Boundary terms in a cluster bound for the extended Hubbard model on a chain with triangles, four-rings and four sites per cell at n = 1

Spin-½ electrons move on an infinite one-dimensional lattice with sites A, B, C and D in each cell. Each cell's bonds, with the far end's cell offset in brackets, are of four types:
  α: A–B, B–D(1)
  β: A–C, C–D
  γ: B–D, B–A(1)
  δ: D–A(1)
Coordination numbers are 4 for A, B and D, and 2 for C.

  H = Σ_bonds [−t T_ij + V q_i q_j] + Σ_sites (U/2) q_i²,

with T_ij = Σ_σ (c†_iσ c_jσ + h.c.) and q_i = n_i − 1. Here t = 1, V = 2 and U = 3. There is n = 1 electron per site, and e is the ground-state energy per site.

Take the clusters I = A0 B0 C0 D0 and II = A0 C0 D0 A1, with sites numbered 1 to 4 in that order. Sites are named by position, so B1 is site B of cell 1. Which equalities between the means of equivalent operators raise their lower bound on e most, starting from equal weights?

Bounds are rounded outwards (lower ones down, upper ones up). Gaps and percentages come from the printed numbers.

Averaging a ground state over the lattice's symmetries keeps its energy and gives equivalent terms equal means. The equivalent sites are A ~ D. So if a cluster operator h has the same total coefficient, for each type of term, as one cell of H − μ Σ q_i, then 4e = ⟨h⟩, which is at least the lowest level λ of h over all sectors of particle number and Sᶻ. Each bound has its own best μ, and a cluster's means refer to a mixture of the lowest states of h with the right density. Cluster I has the bonds α 12, β 13 34, γ 24. Cluster II has the bonds β 12 23, δ 34. Equal weights on all their symmetric copies give
  h on I = −2(T_12 + T_24) − 0.5(T_13 + T_34) + 0.6(q_1² + q_4²) + 1.5 q_2² + 0.75 q_3² + 4(q_1 q_2 + q_2 q_4) + (q_1 q_3 + q_3 q_4) − μ[0.4(q_1 + q_4) + q_2 + 0.5 q_3],
  h on II = −0.5(T_12 + T_23) − T_34 + 0.6(q_1² + q_3² + q_4²) + 0.75 q_2² + (q_1 q_2 + q_2 q_3) + 2 q_3 q_4 − μ[0.4(q_1 + q_3 + q_4) + 0.5 q_2],
and, adding the two λ, e ≥ −3.0740 at μ ≈ 0.00. The largest sector has 36 states. Some of the means that should agree are (uncertified)
  q_1² in I 0.868, q_4² in I 0.868, q_1² in II 0.490, q_3² in II 0.624, q_4² in II 0.628;
  q_3² in I 0.966, q_2² in II 0.490;
  T_13 in I 0.335, T_34 in I 0.335, T_12 in II 1.888, T_23 in II 0.399;
  q_1 q_3 in I −0.842, q_3 q_4 in I −0.842, q_1 q_2 in II −0.473, q_2 q_3 in II −0.210.

Upper bounds come from trial states. Uncorrelated sites, filled at random so as to minimize just the on-site terms, have energy 0. A Hartree–Fock state with no appreciable local spins and about equal densities on equivalent sites gives e ≤ −1.5237. Matrix-product states of bond dimension 16, 40 and 100 give e ≤ −1.5156, −1.5176 and −1.5177. A gap is the distance from a lower bound to −1.5237, relative to the energy 1.5237 gained over the uncorrelated sites.

If operators F and G are equivalent in the lattice, a multiple of F − G may be added to h, and the best one forces ⟨F⟩ = ⟨G⟩. We write X_ij = Σ_σ (c†_iσ c_jσ + h.c.)(n_i,−σ − ½), Y_ij = Σ_σ (c†_iσ c_jσ + h.c.)(n_i,−σ − n_j,−σ)² and R_kij = c†_k↑ c†_k↓ (c_i↓ c_j↑ + c_j↓ c_i↑) + h.c. For the five types of operator whose means disagree most, among simple ones on up to three orbitals, imposing just the most violated relation gives
  Y_12 in II − Y_23 in II, with mean 1.611: e ≥ −2.9290;
  T_12 in II − T_13 in I, with mean 1.553: e ≥ −2.9313;
  q_3² T_12 in II − q_1² T_23 in II, with mean 0.948: e ≥ −2.9949;
  R_213 in II − R_314 in I, with mean 0.658: e ≥ −3.0735;
  q_2 q_3 in II − q_3 q_4 in I, with mean 0.632: e ≥ −2.9337.
Each step below makes such trials and keeps the best, reoptimizing all coefficients. An arrow is a translation, and ~ another symmetry.
step | F | G | their sites | ⟨F⟩, ⟨G⟩ before | both after | lower bound | its rise as a share of the starting gap
1 | Y_12 in II | Y_23 in II | A0 C0 ~ C0 D0 | 1.855, 0.244 | 0.871 | −2.9290 | 9.4%
2 | q_3 T_14 in I | q_2 T_13 in II | C0 A0 D0 → C0 A0 D0 | 0.249, −0.217 | 0.205 | −2.8835 | 2.9%
3 | q_2 q_3 in II | q_1 q_3 in I | C0 D0 ~ A0 C0 | −0.475, −0.860 | −0.672 | −2.8228 | 3.9%
4 | q_1² T_23 in II | q_4² T_13 in I | A0 C0 D0 ~ D0 A0 C0 | 0.612, 0.313 | 0.518 | −2.8170 | 0.4%
5 | q_4² T_13 in I | q_1² T_34 in I | D0 A0 C0 ~ A0 C0 D0 | 0.518, 0.278 | 0.424 | −2.8138 | 0.2%
6 | q_2² in II | q_3² in I | C0 → C0 | 0.923, 0.823 | 0.881 | −2.8046 | 0.6%
7 | q_1 q_4 in I | q_1 q_3 in II | A0 D0 → A0 D0 | 0.704, 0.516 | 0.697 | −2.8001 | 0.3%
8 | q_1 q_3 in I | q_1 q_2 in II | A0 C0 → A0 C0 | −0.755, −0.866 | −0.797 | −2.7821 | 1.2%
9 | q_4² in I | q_4² in II | D0 ~ A1 | 0.865, 0.827 | 0.848 | −2.7802 | 0.1%
10 | X_31 in II | X_13 in II | D0 A0 ~ A0 D0 | −0.101, −0.114 | −0.105 | −2.7794 | 0.1%
11 | q_1² T_23 in II | q_3² T_12 in II | A0 C0 D0 ~ D0 A0 C0 | 0.453, 0.432 | 0.444 | −2.7791 | 0.02%

At step 3 the largest mismatch, 0.731 between R_213 in II and R_314 in I, would have gained 0.0007, against 0.0607 for the one kept. Steps 1, 2, 4, 5, 7, 10 and 11 bring in operators that h did not contain. Rounded to three decimals, the final certificate, at μ = 0, adds to h
  0.282(Y_12 in II − Y_23 in II) + 1.898(q_3 T_14 in I − q_2 T_13 in II) + 1.324(q_2 q_3 in II − q_1 q_3 in I) − 0.021(q_1² T_23 in II − q_4² T_13 in I) − 0.03(q_4² T_13 in I − q_1² T_34 in I) + 0.211(q_2² in II − q_3² in I) + 1.468(q_1 q_4 in I − q_1 q_3 in II) + 1.028(q_1 q_3 in I − q_1 q_2 in II) + 0.297(q_4² in I − q_4² in II) + 0.407(X_31 in II − X_13 in II) + 0.103(q_1² T_23 in II − q_3² T_12 in II).
With 0, 1, 2, … electrons the lowest levels are about 14.71, 2.61, −6.44, −7.012, −7.012, −7.012, −6.44, 2.61, 14.71 on I; 5.29, 0.71, −3.59, −4.104, −4.105, −4.104, −3.59, 0.71, 5.29 on II. The proved minima give e ≥ [−7.0125 − 4.1046]/4 ≥ −2.7793. A separate certificate, not shown, has less rounded coefficients, and its own minima over all particle numbers give −2.7791.

Optimizing the weights of H's terms imposes 16 relations and gives −2.8362. Whole families, with S_i the spin at i, P_ij = c†_i↑ c†_i↓ c_j↓ c_j↑ + h.c. and S_ij = ½ c†_i σ c_j + h.c. (σ being the Pauli matrices), add to that:
family | more relations | lower bound | share of that gap closed
+ q_k T_ij | 4 | −2.7863 | 3.8%
+ X_ij | 10 | −2.7950 | 3.1%
+ S_i·S_j | 4 | −2.8238 | 0.9%
+ q_k² T_ij | 4 | −2.8270 | 0.7%
+ q_k² S_i·S_j | 4 | −2.8297 | 0.5%
+ P_ij | 4 | −2.8311 | 0.4%
+ q_i² q_j² | 4 | −2.8345 | 0.1%
+ Y_ij | 4 | −2.8348 | 0.1%
+ R_kij | 4 | −2.8353 | 0.1%
+ the families on up to two orbitals together | 38 | −2.7787 | 4.4%
+ the families on up to three orbitals together | 63 | −2.7736 | 4.8%
The first eight families' largest mismatches at the optimized weights are q_3 T_14 in I 0.262 against q_2 T_13 in II −0.057; X_31 in II 0.015 against X_14 in I −0.135; S_1·S_3 in II 0.002 against S_1·S_4 in I −0.021; q_1² T_34 in I 0.454 against q_3² T_12 in II 0.346; q_3² S_1·S_2 in II −0.014 against q_1² S_3·S_4 in I −0.023; P_13 in I 0.262 against P_23 in II 0.039; q_1² q_3² in II 0.709 against q_1² q_4² in I 0.701; Y_34 in I 0.543 against Y_23 in II 0.416.
The families S_k·S_ij, q_i q_j, T_ij, q_i q_j², q_k q_i q_j and q_k S_i·S_j, with 21 relations in all, gain next to nothing alone and have no row. The last row took 0.7 s from a warm start, and the eleven chosen relations reach 98% of its gain over their starting point.

The gap 1.2499 of the best bound splits among the terms of H by the difference of their uncertified means:
term | coefficient per site | mean in the bound | in the best trial state | part of the gap
q_i² on B | 0.375 | 0.7982 | 0.8799 | 0.031
q_i² on C | 0.375 | 0.9258 | 0.8066 | −0.045
T_ij on α bonds | −0.5 | 0.8950 | 0.4175 | 0.239
T_ij on β bonds | −0.5 | 0.4985 | 0.8379 | −0.170
q_i q_j on β bonds | 1 | −0.7984 | −0.7357 | 0.063
T_ij on γ bonds | −0.5 | 0.8950 | 0.4826 | 0.206
T_ij on δ bonds | −0.25 | 0.9369 | 0.1250 | 0.203
q_i q_j on δ bonds | 0.5 | −0.7953 | 0.6826 | 0.739
Three smaller terms, not listed, make up −0.016.

Result: −2.7736 ≤ e ≤ −1.5237, a gap of 82%. The lower bound comes from adding the families on up to three orbitals together, by a separate certificate that is not shown.